Anisotropic Rabi model with a Stark term and a Kerr term: bounds on ⟨a†²a²⟩

A doublet (σz = ±1, σ₊ = σ₋† = |↑⟩⟨↓|) couples to an untruncated oscillator a. In units of a's quantum,
H = a†a + 0.1σz + 0.25σz a†a + 0.2a†²a² + 0.8(aσ₊ + a†σ₋) + 0.2(a†σ₊ + aσ₋).
Enclose ⟨a†²a²⟩ in the lowest of the states that H connects to |0,↓⟩ (no quanta).

Bounds are rounded outwards (lower ones down, upper ones up), and pivots are rounded down. Widths come from the printed numbers.

aσ₊ annihilates |0,↓⟩, and a†σ₊ and a†σ₋ alternately generate |0,↓⟩, |1,↑⟩, |2,↓⟩, |3,↑⟩, |4,↓⟩, …. In this chain d(n) = ⟨n|H|n⟩ and β(n) = ⟨n−1|H|n⟩², counting sites from 0.
|2j,↓⟩: d(2j) = 2j − 0.1 − 0.25(2j) + 0.2(2j)(2j−1) = 0.8j² + 1.1j − 0.1, β(2j) = 0.64(2j).
|2j+1,↑⟩: d(2j+1) = (2j+1) + 0.1 + 0.25(2j+1) + 0.2(2j+1)(2j) = 0.8j² + 2.9j + 1.35, β(2j+1) = 0.04(2j+1).
Thus d = −0.1, 1.35, 1.8, 5.05, 5.3, 10.35, 10.4, 17.25, … and β = 0, 0.04, 1.28, 0.12, 2.56, 0.2, 3.84, 0.28, ….

The lowest state is a trial state for H + εa†²a², whose lowest level therefore obeys E(ε) ≤ E(0) + ε⟨a†²a²⟩. So E(0) is needed from above, and E(±ε) from below. The state ψ = (100, −24, 14, −1) has Σψ² = 10773 and Σdψ² = −1000 + 777.6 + 352.8 + 5.05 = 135.45, and the links subtract 2(2400√0.04 + 336√1.28 + 14√0.12) ≥ 1729.9, so ⟨H⟩ ≤ (135.45 − 1729.9)/10773 ≤ −0.148. Its own value of a†²a², (392 + 6)/10773 ≈ 0.0369, is no bound.

For ε = 0.05, d(2j) = j² + j − 0.1 and d(2j+1) = j² + 3j + 1.35. For any weight q > 0, a link can lower the energy by at most qψ(n)² + (β/q)ψ(n−1)², by a completed square. So H ≥ diag R, with R(n) = d(n) − q(n) − β(n+1)/q(n+1) and q(0) = 0. The weights q(2j) = 0.8(2j) and q(2j+1) = 0.8(2j+1) give
R(2j) = j² + j − 0.1 − 0.8(2j) − 0.05 = j² − 0.6j − 0.15,
R(2j+1) = j² + 3j + 1.35 − 0.8(2j+1) − 0.8 = j² + 1.4j − 0.25.
Beyond site 3, R(n) ≥ R(4) = 2.65 ≥ x = −0.1465, so there the pivots of H − x, eliminated inwards by p(n) = d(n) − x − β(n+1)/p(n+1), are at least q(n). From q(4) = 3.2, rounding down:
p(3): 5.4965 − 2.56/3.2 → 4.6965
p(2): 2.0465 − 0.12/4.6965 → 2.0209
p(1): 1.4965 − 1.28/2.0209 → 0.8631
p(0): 0.0465 − 0.04/0.8631 → 0.0001
All are positive, so E(0.05) ≥ −0.1465.

For ε = −0.05, d(2j) = 0.6j² + 1.2j − 0.1 and d(2j+1) = 0.6j² + 2.8j + 1.35. The same q gives R(2j) = 0.6j² − 0.4j − 0.15 and R(2j+1) = 0.6j² + 1.2j − 0.25. Beyond site 3, R(n) ≥ R(4) = 1.45 ≥ x = −0.1503, and from q(4) = 3.2:
p(3): 4.9003 − 2.56/3.2 → 4.1003
p(2): 1.8503 − 0.12/4.1003 → 1.821
p(1): 1.5003 − 1.28/1.821 → 0.7973
p(0): 0.0503 − 0.04/0.7973 → 0.0001
So E(−0.05) ≥ −0.1503.

Hence ⟨a†²a²⟩ ≥ (−0.1465 + 0.148)/0.05 = 0.03 and ⟨a†²a²⟩ ≤ (−0.148 + 0.1503)/0.05 = 0.046. With more digits in the energies, and ⟨a†²a²⟩ ≈ 0.0378 as the scale:
last site kept | ε | lower | upper | width/⟨a†²a²⟩
1 | ±0.1 | −0.30 | 0.30 | 16
1 | ±0.01 | −2.96 | 2.96 | 157
1 | ±0.001 | −29.6 | 29.6 | 1566
3 | ±0.1 | 0.031 | 0.047 | 0.42
3 | ±0.01 | 0.029 | 0.047 | 0.48
3 | ±0.001 | −0.05 | 0.12 | 4.5
6 | ±0.1 | 0.032 | 0.046 | 0.37
6 | ±0.01 | 0.0371 | 0.0385 | 0.037
6 | ±0.001 | 0.03773 | 0.03787 | 0.0037

The curvature −E″(0) ≈ 0.13 adds about 0.13|ε| to the width at small ε, while errors in the energies are divided by |ε|. From the row with last site 6 and ε = ±0.001, 0.03773 ≤ ⟨a†²a²⟩ ≤ 0.03787.